The 5gδ level of C⁵⁺ beside an antiproton at R = 1.5 bohr

An electron in ℝ³ has H = −½Δ − 6/r_A + 1/r_B in atomic units, with A and B fixed 1.5 apart. In ξ = (r_A+r_B)/1.5 and η = (r_B−r_A)/1.5, 5gδ has axial angular momentum m = 2, no node in ξ and 2 nodes in η. We enclose the 5gδ eigenvalue E.

Bounds are rounded outwards (lower ones down, upper ones up). Gaps and percentages come from the printed numbers, unless stated otherwise.

At R = 0 the level is the 5g state of charge 5, at −1/2. At large R, 5gδ becomes A's n = 5 parabolic state with n₁ = 0, n₂ = 2, at −18/25. The united-atom series −1/2 + (8/5775)R² estimates −0.49688, without proof.

With E = −(8/9)p², 2r_Ar_B(H−E) splits into
X = −∂(ξ²−1)∂ + 4/(ξ²−1) + p²(ξ²−1) − 7.5ξ on ξ > 1 and Y = −∂(1−η²)∂ + 4/(1−η²) + p²(1−η²) − 10.5η on |η| < 1.
Let α be X's lowest eigenvalue, and β Y's third. Both grow with p, and they cancel at the p of 5gδ. So any p and λ with α ≥ λ ≥ −β prove E ≥ −(8/9)p², and the reverse inequalities prove the reverse.

For a lower bound take p = 0.75 and λ = −20.55, and put ν = 7.5/2p = 5 and x = 1.5(ξ−1). Expand in Laguerre functions, f = x e^(−x/2) Σ cₖLₖ⁽²⁾(x), whose squared norms go as the binomials C(k+2,2). X is the diagonal 3(k+3/2) − ν(ν−1) − 7.5, plus D†D with D = x d/dx + x/2 − 4, minus 3/(x+3). D†D is a sum of squares that link neighbouring k. The last term is −1 plus more squares, since f²x/(x+3) is the minimum of (f−d)² + xd²/3 over a second series d with coefficients dₖ. Dropping the squares that reach k ≥ 3 can only lower X + 20.55. It leaves a diagonal tail ≥ 5.55 and this form, exact in the proof and rounded here:
−3.45c₀² − 1.35c₁² + 15.3c₂² + (3c₀ + 3c₁)² + 3(2c₁ + 4c₂)² + (c₀ − d₀)² + 3(c₁ − d₁)² + 6(c₂ − d₂)² + (d₀ − d₁)² + 4(d₁ − d₂)².
Gaussian elimination, here and below on the exact form, gives the pivots 2.00 (d₀), 6.05 (c₀), 7.46 (d₁), 8.58 (c₁), 7.68 (d₂), 1.27 (c₂). Each negative one counts an eigenvalue under λ, and with no negative pivot, α ≥ −20.55.

On series Σ (2l+1)uₗPₗ⁽²⁾(η) of associated Legendre functions, Y − 20.55 has the form Σ C(l+2,4)[(2l+1)(l²+l−31.05)uₗ² + 10.5(l+3)(uₗ−uₗ₊₁)² + 0.5625(l+3)(l+4)(uₗ−uₗ₊₂)²/(2l+3)]. Dropping the squares that reach l ≥ 8 leaves a tail ≥ 40.95 and this symmetric 6×6 band matrix:
l | diagonal | to l+1 | to l+2 | pivot
2 | −70.34 | −52.5 | −2.411 | −70.3
3 | −286.1 | −315 | −13.13 | −247
4 | −28.88 | −1103 | −42.95 | 368
5 | 3760 | −2940 | −109.0 | 561
6 | 19562 | −6615 | – | 2792
7 | 53880 | – | – | 35233
With 2 negative pivots, β ≥ 20.55 and E ≥ −(8/9)(0.75)² ≥ −0.5000.

For an upper bound keep every square, but set the coefficients with k ≥ 3 or l ≥ 8 to zero, which can only raise α and β. At p = 0.745, λ = −20.6 and ν = 750/149, X + 20.6 gives
−3.733c₀² − 2.259c₁² + 13.36c₂² + (3.034c₀ + 3c₁)² + 3(2.034c₁ + 4c₂)² + 6(1.034c₂)² + (c₀ − d₀)² + 3(c₁ − d₁)² + 6(c₂ − d₂)² + 1.007(d₀ − d₁)² + 4.027(d₁ − d₂)² + 10.07d₂²,
which is about −2.1 at (d₀, c₀, d₁, c₁, d₂, c₂) = (2, 4, −1, −3, 0, 1), so α < −20.6. Y − 20.6 gives Σ C(l+2,4)[(2l+1)(l²+l−31.1)uₗ² + 10.5(l+3)(uₗ−uₗ₊₁)² + 0.555025(l+3)(l+4)(uₗ−uₗ₊₂)²/(2l+3)]:
l | diagonal | to l+1 | to l+2 | pivot
2 | −70.62 | −52.5 | −2.379 | −70.6
3 | −288.0 | −315 | −12.95 | −249
4 | −36.24 | −1103 | −42.38 | 358
5 | 3740 | −2940 | −107.6 | 443
6 | 19749 | −6615 | – | −1508
7 | 67466 | – | – | 103360
With 3 negative pivots, β < 20.6 and E < −0.4933.

Keeping N Laguerre and L Legendre terms, and tuning p, gives these bounds on E. The spreads are the distances between the two bounds on α, and on β, at the true p.
N | L | α spread | β spread | lower | upper | gap/(−E) | time
0 | 0 | – | – | −1.13 | none | – | 6 ms
2 | 4 | 2 | 2 | −0.567 | −0.453 | 23% | 9 ms
3 | 6 | 0.1 | 0.005 | −0.4989 | −0.4957 | 0.64% | 8 ms
4 | 6 | 6×10⁻⁷ | 0.005 | −0.49779 | −0.49767 | 0.024% | 9 ms
4 | 8 | 6×10⁻⁷ | 1×10⁻⁶ | −0.497677905 | −0.497677868 | 7.4×10⁻⁶% | 8 ms
The first row, with no squares, solves 6p + 3.75/p − 14.0625/p² = −1. With long cuts but one whole group of squares omitted, the bound is −0.940 without 10.5(1−η) (89% too low), −0.567 without D†D (14% too low), −0.514 without the differences of the dₖ (3.3% too low) and −0.5057 without p²(1−η²) (1.6% too low). The estimate −0.49688 was 0.16% too high.

Uncertified, the eigenfunctions of X and Y for 5gδ have ⟨ξ⟩ = 6.076, ⟨ξ²⟩ = 40.86, ⟨η⟩ = −0.035 and ⟨η²⟩ = 0.376. So ⟨1/r_A⟩ = (4/3)(6.076 − 0.035)/(40.86 − 0.376) = 0.199, ⟨1/r_B⟩ = (4/3)(6.076 + 0.035)/(40.86 − 0.376) = 0.201. Their unrounded values give ⟨−½Δ⟩ = 0.495 and, by the virial theorem, dE/dR = 0.0020.

Changing the number of η nodes from 2, cuts that reach a gap of 0.01% before rounding give:
level | ξ, η nodes | p | N | L | E
3dδ | 0, 0 | 1.3 | 3 | 6 | [−1.5434, −1.5433]
4fδ | 0, 1 | 0.94 | 3 | 6 | [−0.79039, −0.79036]
5gδ | 0, 2 | 0.75 | 4 | 7 | [−0.49768, −0.49767]
6hδ | 0, 3 | 0.62 | 5 | 7 | [−0.34586, −0.34583]
7iδ | 0, 4 | 0.54 | 6 | 8 | [−0.25446, −0.25445]